Fermions at fillings 2/7, 1/2 and 3/4 of the lowest Landau level, with V₁ = 1 and V₃ = 0.3

Spin-polarized fermions on the infinite plane are confined to the lowest Landau level, with ν particles per flux quantum. A pair with relative angular momentum m costs Vₘ, with V₁ = 1 and V₃ = 0.3, and all others zero. We bound e, the least energy per particle, in this projected model.

Bounds are rounded outwards: lower ones down, and upper ones (the trial states' energies) up. Gaps and percentages come from the printed numbers.

The guiding centres Rⱼ have a structure factor s = ⟨|Σⱼ exp(ik·Rⱼ)|²⟩/N ≥ 0, averaged over angles and without the mean density's peak. Write x = k² and [f] = ∫s f exp(−x/2) dx. A particle has on average aₘ = 2ν − 2(−1)ᵐ + [Lₘ] ≥ 0 partners of relative angular momentum m, with Laguerre's Lₘ(x). The statistics make aₘ = 0 for even m. Pairs of holes can't be negative in number either, so aₘ ≥ 8 − 4/ν for odd m. With U = L₁ + 0.3L₃ = 13/10 − (19/10)x + (9/20)x² − (1/20)x³, e = ½ΣVₘaₘ = 1.3ν + 1.3 + [U]/2. Since s ≥ 0, any W ≤ U has [W] ≤ [U]. A certificate is a W whose moment the constraints bound from below. Interval arithmetic proves each inequality for all x > 0.

Those are the pair constraints. For three-fermion operators O, ⟨O†O + OO†⟩ ≥ 0 gives matrix conditions on the same unknowns. T2 is for a pair with odd m and a hole with angular momentum j about it, up to some m + j. Its diagonal is aₘ/4 + [ψ] ≥ 1, where ψ = 2(i!/(i + l)!) xˡ Lᵢ⁽ˡ⁾(x)² exp(−x/2), i = min(m, j) and l = |m − j|. T1 is for three particles, up to some total angular momentum, and starts with 3a₁ + a₃ ≥ 16 − 16/(3ν).

ν = 2/7. No short certificate was found that gains much.

ν = 1/2.
W = −0.05L₀ + 0.99L₁ − 0.04L₂ + 0.33L₃ − 0.02L₄ = 1.21 − 1.82x + 0.83x²/2 − 0.25x³/6 − 0.02x⁴/24 ≤ U

x | 0.5 | 1 | 2 | 4 | 7 | 10 | 15
U | 0.456 | −0.200 | −1.100 | −2.300 | −7.100 | −22.70 | −94.70
W | 0.398 | −0.238 | −1.117 | −2.310 | −7.488 | −25.49 | −116

So [W] = −2.31 + 0.33(3a₁ + a₃ − 16/3), and e ≥ 1.95 − 1.155 = 0.795.

ν = 3/4. Take W = U.

So [W] = −13/12 + (a₁ − 8/3) + 0.3(a₃ − 8/3), and e ≥ 2.275 − 13/24 = 26/15.

Upper bounds come from Hartree–Fock states. Uniform occupation gives 2νΣVₘ, and each density wave adds its direct energy less its exchange. Laughlin's 1/p state has aₘ = 0 for m < p, so its energy is at most the largest that the constraints then allow. One crystal that converged poorly, and two with nearly the same aₘ as others, are left out.

State | ν = 2/7 | ν = 1/2 | ν = 3/4
uniform occupation | 0.743 | 1.300 | 1.9500
stripes | 0.325 (period 4.3) | 0.966 (period 4.2) | 1.8135 (period 4.4)
triangular Wigner crystal | 0.201 | 0.974 | 1.7706 (of holes)
triangular crystal of 2-particle bubbles | 0.520 | 0.974 | –
Laughlin fluid | 0.499 (1/3 with quasiholes) | – | –
triangular crystal of 3-particle bubbles | – | 1.082 | –
domains of Laughlin's 1/3 and 2/3 | – | 1.199 | –

Optimized lower bounds follow, first from the pair constraints up to a given m, and last with one group of them left out.

Constraints | ν = 2/7 | ν = 1/2 | ν = 3/4 | Time
m ≤ 3 | 0 | 0 | 1.7333 | 0.02 s
m ≤ 5 | 0 | 0.646 | 1.7333 | 0.02 s
m ≤ 7 | 0 | 0.646 | 1.7333 | 0.03 s
m ≤ 11 | 0 | 0.673 | 1.7333 | 0.04 s
m ≤ 15 | 0 | 0.678 | 1.7333 | 0.05 s
m ≤ 19 | 0 | 0.678 | 1.7333 | 0.06 s
pairs and T1 to 15 | 0 | 0.822 | 1.7333 | 0.1 s
pairs and T2 to 4 | 0 | 0.678 | 1.7333 | 0.07 s
pairs and T2 to 10 | 0.048 | 0.796 | 1.7333 | 0.3 s
pairs and T1 to 15 and T2 to 16 | 0.067 | 0.835 | 1.7333 | 1.3 s
m ≤ 19 without aₘ ≥ 0 | −0.145 | 0.678 | 1.7333 | –
m ≤ 19 without hole pairs | – | – | 1.6394 | –

With gaps relative to the best trial energy:
At ν = 2/7, 0.067 ≤ e ≤ 0.201 (67%); T1 and T2 close 33% of the gap that pairs leave.
At ν = 1/2, 0.835 ≤ e ≤ 0.966 (14%); T1 and T2 close 55% of the gap that pairs leave.
At ν = 3/4, 26/15 ≤ e ≤ 1.7706 (2.1%); T1 and T2 add nothing visible to the pair constraints.

The first amplitudes at the relaxations' optima are uncertified. They're left out for ν = 2/7.

m | 1 | 3 | 5 | 7
ν = 1/2: aₘ with pair constraints | 0.78 | 1.93 | 4.56 | 1.47
with T1 and T2 | 0.71 | 3.20 | 2.06 | 1.20
in the best trial state | 1.34 | 1.96 | 2.45 | 2.23
ν = 3/4: aₘ with pair constraints | 2.67 | 2.67 | 3.74 | 3.10
in the best trial state | 2.69 | 2.85 | 3.14 | 3.26